Weighted clusters for the SU(3) Heisenberg model on the Kekulé honeycomb lattice, J = (0.5, 1)

SU(3) spins, each with three colours, sit on the infinite Kekulé honeycomb lattice. Its 2D cell has six sites (A1 to A6), and A6(0,−1) is A6 shifted by (0,−1) cells. Each cell's nine bonds form two symmetry classes:
class 1, J₁ = 0.5: A1–A2, A1–A4, A2–A3, A3–A6, A4–A5, A5–A6 (making hexagons)
class 2, J₂ = 1: A1–A6(0,−1), A2–A5(1,−1), A3–A4(1,0) (making dimers)
H = Σ J Pᵢⱼ counts each bond once. Pᵢⱼ swaps two sites' colours. Bound the ground-state energy per site, e.

Bounds are rounded outwards (lower ones down, upper ones up). Unless stated otherwise, gaps and percentages come from the printed numbers.

Let p₁, p₂ be the means of ⟨P⟩ over each class. Then e = 0.5 p₁ + 0.5 p₂. The contents of Young diagrams with at most three rows show p₂ ≥ −1 on a bond and 2p₁ + p₂ ≥ −2 on a three-arm star (A1, A2, A4, A6(0,−1)). Multiplying by 0.25 and 0.25 and summing gives e ≥ −0.7500.

Any state bounds e from above. These repeat a unit along the given cell vectors, perhaps with commuting or disjoint gates on top, so that interval arithmetic can evaluate them on the infinite lattice.
optimized unit | repeated by | e ≤
six unentangled spins | (1,0) (0,1) | 10⁻⁶
one 6-site cluster | (1,0) (0,1) | −0.5090
one 6-site cluster joined by three 2-site gates | (1,0) (0,1) | −0.5090

For Anderson's cluster bound, spread one cell's total couplings, 3 for p₁ and 3 for p₂, over the matching terms in a cluster, to make an operator W. Averaged over its symmetry copies, ⟨W⟩ = 6e in the ground state, so e ≥ λ/6 for its lowest eigenvalue λ. The weights can be tuned, and other terms added with weights that cancel over equivalent places, since neither changes that average. These are five of 32 clusters tried with tuned weights, each the best trade-off of bound and simplicity in its size range, except II, picked as a weaker contrast:
I, a class-2 bond with three of its four neighbours: A1, A6(0,−1), A4, A2, A5(0,−1)
II, a hexagon: A1, A4, A3(−1,0), A2(−1,0), A5(0,−1), A6(0,−1)
III, a class-2 bond with its four neighbours and one further site: A1, A6(0,−1), A4, A2, A5(0,−1), A3(0,−1), A2(−1,0)
IV, a class-2 bond with its four neighbours and three further sites: A1, A6(0,−1), A4, A2, A5(0,−1), A3(0,−1), A2(−1,0), A3(−1,0), A5(1,−1)
V, a class-2 bond with its four neighbours and five further sites: A1, A6(0,−1), A4, A2, A5(0,−1), A3(0,−1), A2(−1,0), A3(−1,0), A5(1,−1), A4(1,−1), A3

The table has certified lower bounds on e, with the number of free weights in brackets. The gap is from a row's best bound to the best trial state's energy, relative to 0.8423, that state's depth below the infinite-temperature energy 1/3.
cluster | sites | bonds by class | equal weights | tuned weights | added pair terms | added three-site terms | gap | seconds
I | 5 | 3+1 | −0.7011 | −0.6969 (2) | −0.6769 (4) | −0.6697 (8) | 19% | 0.2
II | 6 | 3+3 | −0.7676 | none free | none free | none free | 31% | <0.1
III | 7 | 4+2 | −0.6846 | −0.6291 (4) | −0.6219 (13) | −0.6173 (31) | 13% | 0.8
IV | 9 | 5+4 | −0.6698 | −0.6168 (7) | −0.6075 (26) | −0.5979 (84) | 11% | 6
V | 11 | 7+5 | −0.6575 | −0.6103 (10) | −0.5949 (41) | not run | 10% | 24
On V, tuned weights close 32% of the gap from −0.6575 and added pair terms 10%. The 5 sites of I beat the 6 of II by 0.0979.

Number the sites of V from 1 to 11. Each row's terms share its weight evenly.
for | terms | equal weight | mean in a ground state of that W | tuned weight
p₁ | 1–3 | 3/7 | −0.619 | 0.64
p₁ | 1–4 | 3/7 | −0.088 | 0.81
p₁ | 2–5 | 3/7 | −0.562 | 0.67
p₁ | 2–6 | 3/7 | −0.242 | 0.66
p₁ | 4–11 | 3/7 | −0.819 | 0.11
p₁ | 7–8 | 3/7 | −0.652 | 0.02
p₁ | 9–10 | 3/7 | −0.513 | 0.09
p₂ | 1–2 | 0.6 | −0.738 | 1.84
p₂ | 3–8 | 0.6 | −0.835 | 0.21
p₂ | 4–9 | 0.6 | −0.771 | 0.42
p₂ | 5–7 | 0.6 | −0.848 | 0.25
p₂ | 6–10 | 0.6 | −0.887 | 0.28
Equal weights let p₁ be −0.819 on 4–11 but −0.088 on the equivalent 1–4. Tuning gives these two terms the weights 0.11 and 0.81, and both means become −0.390 in a mixture of the tuned W's lowest states. For the Young diagrams [4,4,3], [5,3,3], [5,4,2], [6,4,1], [6,3,2], W's lowest levels are −3.6619, −3.6049, −3.5949, −3.3223, −3.3134, and no other sector goes below the least of them. With these rounded weights, interval Cholesky factorization proves W ≥ −3.6619, so e ≥ −0.6104. The table's −0.6103 comes from a separate certificate, with the weights tuned to seven decimals.

That optimum still tells apart operators that the lattice makes equivalent. Added terms equalize the sets (a), (b) and (c) in turn, each the best of up to four tried, using 21 of the 31 further free weights.
set | added terms | mean just before its turn | weight
(a) | P on 1–5 | 0.103 | 0
(a) | P on 1–6 | 0.091 | −0.02
(a) | P on 1–8 | 0.232 | 0.15
(a) | P on 1–9 | 0.237 | 0.05
(a) | P on 2–3 | 0.073 | −0.06
(a) | P on 2–4 | 0.102 | 0.05
(a) | P on 2–7 | 0.255 | 0.15
(a) | P on 2–10 | 0.238 | 0.14
(a) | P on 3–7 | −0.009 | −0.08
(a) | P on 4–10 | 0.071 | −0.06
(a) | P on 5–8 | −0.011 | −0.08
(a) | P on 6–9 | 0.015 | −0.09
(a) | P on 9–11 | −0.363 | −0.15
(b) | P on 3–10 | 0.037 | −0.02
(b) | P on 4–7 | 0.167 | 0.07
(b) | P on 5–9 | 0.059 | 0
(b) | P on 6–8 | 0.075 | −0.02
(b) | P on 6–11 | −0.013 | −0.03
(c) | P on 1–7 | 0.555 | 0.09
(c) | P on 1–10 | 0.548 | 0.04
(c) | P on 2–8 | 0.542 | −0.01
(c) | P on 2–9 | 0.551 | 0.06
(c) | P on 3–5 | 0.495 | −0.08
(c) | P on 4–6 | 0.516 | −0.1
The twelve earlier weights are now 0.59, 0.9, 0.51, 0.5, 0.37, 0.04, 0.09, 1.97, 0.08, 0.76, 0.11, 0.08. With this rounding, W ≥ −3.5716, so e ≥ −0.5953, a gain of 0.0151. With unrounded weights, the three steps bring 90%, 6% and 4% of the gain. The table's −0.5949 comes from a separate certificate, with all 41 free weights tuned to seven decimals.

The best lower bound is the table's entry for V with added pair terms, whose certificate isn't printed. So −0.5949 ≤ e ≤ −0.5090, which is 0.5090 to 0.5949 below the unentangled state's 0.
uncertified mean | optimum of cluster V | best trial state | difference × coefficient in e
p₁ | −0.3658 | −0.1366 | 0.1146
p₂ | −0.8239 | −0.8814 | −0.0288
The last column adds up to 0.0858, which differs from cluster V's gap of 0.0859 owing to rounding.

Retuning cluster IV, without added terms, at other values of J₁ gives these bounds, beside its uncertified means:
J₁ | e ≥ | p₁ | p₂
−0.1 | −0.5520 | 0.54 | −1.00
0.1 | −0.5005 | −0.10 | −0.98
0.3 | −0.5451 | −0.31 | −0.90
0.7 | −0.7127 | −0.68 | −0.47
0.9 | −0.8665 | −0.82 | −0.25
1.3 | −1.2195 | −0.92 | −0.04
Used as a trial state at another J₁, the original ground state has energy e + (p₁)(J₁ − 0.5), which can't be below that row's bound. Since e ≤ −0.5090, J₁ = 1.3 gives p₁ ≥ (−1.2195 + 0.5090)/0.8 ≥ −0.889 and J₁ = 0.1 gives p₁ ≤ (−0.5005 + 0.5090)/(−0.4) ≤ −0.021.